A moment bootstrap for the Hubbard model with exchange on the two-leg ladder with flux π at n = 7/8

Spin-½ electrons move on an infinite one-dimensional lattice with sites A and B in each cell. Each cell's bonds, with the far end's cell offset in brackets, are of two types:
  α: A–A(1), with t = 1, J = −1; B–B(1), with t = −1, J = −1
  β (rungs): A–B, with t = 2, J = −4
Each site has three bonds.

  H = Σ_bonds [−t T_ij + J S_i·S_j] + Σ_sites U d_i,

with T_ij = Σ_σ (c†_iσ c_jσ + h.c.), n_i = n_i↑ + n_i↓, d_i = n_i↑ n_i↓ and S_i the spin at i. Here U = 2. There are n = 7/8 electrons per site, or 7/4 per cell, and e is the ground-state energy per site. Which families of operators raise the lower bound on e most?

Bounds on e are rounded outwards (lower ones down, upper ones up). Gaps and percentages come from the rounded bounds.

For any operators O_a, the matrix ⟨O_a† O_b⟩ is positive semidefinite. The expectation values (moments) of a ground state averaged over the symmetries of H obey this. So the least energy of all symmetric moments that do, and that have the given density, is a lower bound, which a sum of squares certifies. Symmetries may change signs of c, so within a type a hopping on a bond of opposite t counts with a minus sign. Sites are named by position, so B1 is site B of cell 1. The equation of motion
  [c↑(A1), H] = −[c↑(A0) + c↑(A2)] + 2 n↓(A1) c↑(A1) − 2 c↑(B1) − 0.5([S(A0) + S(A2)]·σ c(A1))↑ − 2(S(B1)·σ c(A1))↑
suggests which O to try, with σ the Pauli matrices.

Positive density matrices on single bonds, kept throughout, give e ≥ −2.3177. At that optimum the amplitudes g = ⟨c†_i↑ c_j↑⟩ around a site have Σg² = 3 × 0.433² ≈ 0.562, above Pauli's limit ⟨n↑⟩(1 − ⟨n↑⟩) = 0.438 × 0.562 ≈ 0.246. Operators are taken from windows: those of radius 0 to 3, counted in bonds, around the site A0 hold 1, 4, 8 and 12 sites. Taking as O every c_i and c†_i in the largest window gives −1.7380. That optimum has Σg² = 2 × 0.268² + 0.242² ≈ 0.202. The site is empty, spin up, spin down or doubly occupied with probabilities 0.248, 0.3145, 0.3145 and 0.123, for which Cauchy–Schwarz allows 0.3145(√0.248 + √0.123)² ≈ 0.227. Adding b_iσ = (2n_i,−σ − 1)c_iσ gives −1.7210. With windows of radius 0, 1, 2 and 3 this bound is −2.3177, −1.7983, −1.7393 and −1.7210.

Upper bounds come from trial states. Uncorrelated sites, filled at random so as to minimize just the on-site terms, have energy 0. A Hartree–Fock state (local spins up to 0.06, a net spin of 0.06 per site) gives e ≤ −1.4208. Matrix-product states of bond dimension 16, 40 and 100 give e ≤ −1.4322, −1.4530 and −1.4587. A gap is the distance from a lower bound to −1.4587, relative to the energy 1.4587 gained over the uncorrelated sites.

Each round now tries every remaining family and keeps the best. One-site operators fill the window of radius 3, and the others that of radius 2, which has 9 bonds. Here a pair i, j is a bond; a triple i, j, k is any three connected sites; l is two bonds from i; ñ_i = n_i − 1. Adjoints and all spin components are included. The 4-site ρ is the density matrix of the sites A0 B0 A1 B1. A ground state also has ⟨[H, O]⟩ = 0, which is tried for number-conserving O of low degree whose equation needs no new moments. Trials above a size limit were skipped. Each entry is the rise of the rounded lower bound, in percent of the distance 0.2623 from −1.7210 to the upper bound, and 0 stands for anything under 0.05.
family | new moments at first | round 1 | round 2 | round 3 | round 4 | round 5 | round 6
{n_i, n_i², S_i, c†_i c_j} | 116 | 24.5 | 0.2 | 1.8 | 0 | 0 | 0
{c_i c_i, c_i c_j} | 44 | 31.9 | 1.0 | 1.4 | 0.2 | 0.2 | kept
ñ_i c_j | 78 | 13.7 | 4.8 | 5.9 | kept | kept | kept
S_i c_j | 100 | 59.6 | kept | kept | kept | kept | kept
c†_i c_j c_j | 77 | 10.1 | 8.0 | 3.9 | not tried | not tried | not tried
S_i b_j | 100 | 6.2 | 6.5 | not tried | not tried | not tried | not tried
c†_i c_j c_k | 821 | 5.5 | 15.1 | kept | kept | kept | kept
ñ_i ñ_j c_k | 447 | 0 | 0 | not tried | not tried | not tried | not tried
c_i c_l | 34 | 0 | 0 | 0.3 | 0 | 0 | 2.5
ñ_i c_l | 104 | 0 | 0.6 | 1.9 | not tried | not tried | not tried
S_i c_l | 135 | 0 | 8.3 | not tried | not tried | not tried | not tried
4-site ρ | 263 | 48.8 | 11.4 | 5.0 | not tried | not tried | not tried
⟨[H, O]⟩ = 0 | 0 | no equations | 0 | 0.3 | 0.2 | kept | kept
Once S_i c_j is in, the gain from c†_i c_j c_k grows from 5.5% to 15.1%. Once S_i c_j is in, the gain from S_i c_l grows from 0% to 8.3%. Most of what 4-site ρ offered in round 1 is also supplied by S_i c_j. Most of what {c_i c_i, c_i c_j} offered in round 1 is also supplied by S_i c_j.

In the ladder each row adds to those above it. The last columns are some uncertified means at one optimum. Sums and limits use their unrounded values.
added | moments | largest matrix | seconds for this solve alone | lower bound | gap | d_i | T_ij on α | S_i·S_j on α | T_ij on β | S_i·S_j on β | Σg² | its Cauchy–Schwarz limit
bonds only | 18 | 4 | <0.1 | −2.3177 | 59% | 0.216 | 1.732 | −0.238 | 1.732 | −0.238 | 0.562 | 0.244
c_i | 25 | 12 | <0.1 | −1.7380 | 19% | 0.123 | 1.071 | −0.045 | 0.968 | −0.005 | 0.202 | 0.227
b_i | 42 | 24 | <0.1 | −1.7210 | 18% | 0.136 | 1.041 | −0.025 | 0.985 | −0.005 | 0.196 | 0.233
S_i c_j | 142 | 42 | 0.2 | −1.5648 | 7.3% | 0.169 | 0.943 | −0.039 | 1.106 | −0.053 | 0.188 | 0.244
c†_i c_j c_k | 1195 | 126 | 6 | −1.5253 | 4.6% | 0.170 | 0.961 | −0.071 | 1.084 | −0.054 | 0.189 | 0.244
ñ_i c_j | 1425 | 144 | 8 | −1.5097 | 3.5% | 0.173 | 0.967 | −0.079 | 1.084 | −0.058 | 0.190 | 0.245
⟨[H, O]⟩ = 0 | 1425 | 144 | 8 | −1.5091 | 3.5% | 0.173 | 0.956 | −0.076 | 1.107 | −0.066 | 0.191 | 0.245
{c_i c_i, c_i c_j} | 1442 | 144 | 9 | −1.5087 | 3.4% | 0.173 | 0.955 | −0.075 | 1.107 | −0.066 | 0.191 | 0.245
c_i c_l | 1472 | 144 | 7 | −1.5022 | 3.0% | 0.172 | 0.955 | −0.077 | 1.097 | −0.064 | 0.189 | 0.245
A spin with three neighbours has Σ_j S_i·S_j ≥ −1.25. In the row 'bonds only', a site holds a spin with probability 0.443, which allows −0.554, yet the sum is −0.714. The later rows respect this to 0.01.

From the bound −1.5022 after round 6, leaving out S_i c_j costs 0.0334; c†_i c_j c_k costs 0.0270; c_i costs 0.0255; ñ_i c_j costs 0.0100; b_i costs 0.0075; {c_i c_i, c_i c_j} costs 0.0069; c_i c_l costs 0.0065; ⟨[H, O]⟩ = 0 costs 0.0011.

The gap 0.0435 of the best bound splits among the terms of H by the difference of their uncertified means (each T as on the first bond of its type):
term | coefficient per site | mean in the bound | in the best trial state | part of the gap
d_i | 2 | 0.1721 | 0.1827 | 0.0212
T_ij on α bonds | −1 | 0.9554 | 0.9206 | 0.0348
S_i·S_j on α bonds | −1 | −0.0774 | −0.0788 | 0.0014
T_ij on β bonds | −1 | 1.0971 | 1.1516 | −0.0545
S_i·S_j on β bonds | −2 | −0.0644 | −0.0847 | 0.0406

Result: −1.5022 ≤ e ≤ −1.4587, a gap of 3.0%. The best mean-field energy found, −1.4208, is too high by 0.0379 to 0.0814.